A local average in the spin-1 Ising antiferromagnet in a field on the bilayer Lieb lattice

The infinite bilayer Lieb lattice has sites A to F in each cell (x,y). The bonds are A–B, A–C, A–C(−1,0), A–E, A–E(0,−1), B–D, B–D(−1,0), B–F, B–F(0,−1), C–D, E–F and their translates, where a bare letter means cell 0. Each site has a spin σ = +1, 0 or −1. The Boltzmann weight has a factor (3/5)^(σᵢσⱼ) for each bond and (4/3)^σᵢ for each site. Bound ⟨σᵢ⟩ on site E, averaged over the lattice's symmetries, in any periodic Gibbs state.

Bounds are rounded outwards (lower ones down, upper ones up), and the gaps between them come from the printed numbers.

Averaging over lattice symmetries keeps a state Gibbs. In a Gibbs state any finite set of free sites has Boltzmann probabilities given its boundary (the Dobrushin–Lanford–Ruelle equations), but the boundary's distribution is unknown. So any quantity's average lies between its least and greatest conditional mean, and terms that average to zero by symmetry may be added to it first. The tables give these conditional means, with one boundary state for each distinct row of means, and in each ⟨X⟩ is the wanted average.

Let site 0 = C be free, with the boundary 1 = A, 2 = A(1,0), 3 = D. Take X = σ₀ and Y = σ₃. By symmetry ⟨X⟩ = ⟨Y⟩.
boundary | odds +:0:− | X | Y | X − (2/9)(X − Y) | X − (1/6)(X − Y)
+++ | 1296:4500:15625 | −0.669 | 1 | −0.298 | −0.391
++0 | 144:300:625 | −0.450 | 0 | −0.3500 | −0.375
++− | 16:20:25 | −9/61 | −1 | −0.337 | −0.290
+0+ | 144:300:625 | −0.450 | 1 | −0.128 | −0.208
+00 | 16:20:25 | −9/61 | 0 | −0.115 | −0.123
+0− | 16:12:9 | 7/37 | −1 | −0.075 | −0.009
+−+ | 16:20:25 | −9/61 | 1 | 0.107 | 0.044
+−0 | 16:12:9 | 7/37 | 0 | 0.147 | 0.158
+−− | 400:180:81 | 319/661 | −1 | 0.153 | 0.236
0−+ | 16:12:9 | 7/37 | 1 | 0.369 | 0.324
0−0 | 400:180:81 | 319/661 | 0 | 0.375 | 0.402
0−− | 10000:2700:729 | 0.6904 | −1 | 0.315 | 0.409
−−+ | 400:180:81 | 319/661 | 1 | 0.598 | 0.569
−−0 | 10000:2700:729 | 0.69037 | 0 | 0.537 | 0.57531
−−− | 250000:40500:6561 | 0.819 | −1 | 0.415 | 0.516
X − (2/9)(X − Y) is least at ++0, so ⟨X⟩ ≥ −0.3500. X − (1/6)(X − Y) is greatest at −−0, so ⟨X⟩ ≤ 0.5754.

Using every such identity gives a linear program for the boundary states' probabilities. Each row below adds one set of free sites, which replaces any that it contains. Gaps are relative to |⟨σᵢ⟩|, which is 0.0990 at the last row's midpoint.
region added | unknowns | ⟨σᵢ⟩ ≥ | ⟨σᵢ⟩ ≤ | gap | time
each single site | 81 | 0.018 | 0.205 | 189% | 0.02 s
C, D | 90 | 0.053 | 0.168 | 116% | 0.02 s
C(−1,0), A | 513 | 0.076 | 0.131 | 56% | 0.3 s
A, B | 1,062 | 0.077 | 0.130 | 54% | 2 s
C(−1,0), D(−1,0), A | 1,035 | 0.080 | 0.119 | 39% | 2 s
C(−1,0), A, C | 1,845 | 0.083 | 0.116 | 33% | 18 s
C(−1,0), D(−1,0), A, C | 2,007 | 0.085 | 0.113 | 28% | 30 s
C(−1,0), D(−1,0), A, C, D | 1,359 | 0.085 | 0.113 | 28% | 9 s

In row 3, the range is [−0.652, 0.802] from one region and its own symmetries alone, [0.005, 0.205] with identities between single sites and [0.068, 0.140] with those between pairs. The largest shifts, in total variation, that each neighbour alone can cause in a site's distribution sum to as much as 5×0.3428 ≈ 1.71, so Dobrushin's criterion does not apply. With the weight (3/5)^(σᵢσⱼ) changed to w^(σᵢσⱼ), row 3 gives [−0.131, 0.371] at w = 1/4, [−0.008, 0.196] at w = 2/5, [0.124, 0.131] at w = 3/4 and [0.142, 0.144] at w = 5/6.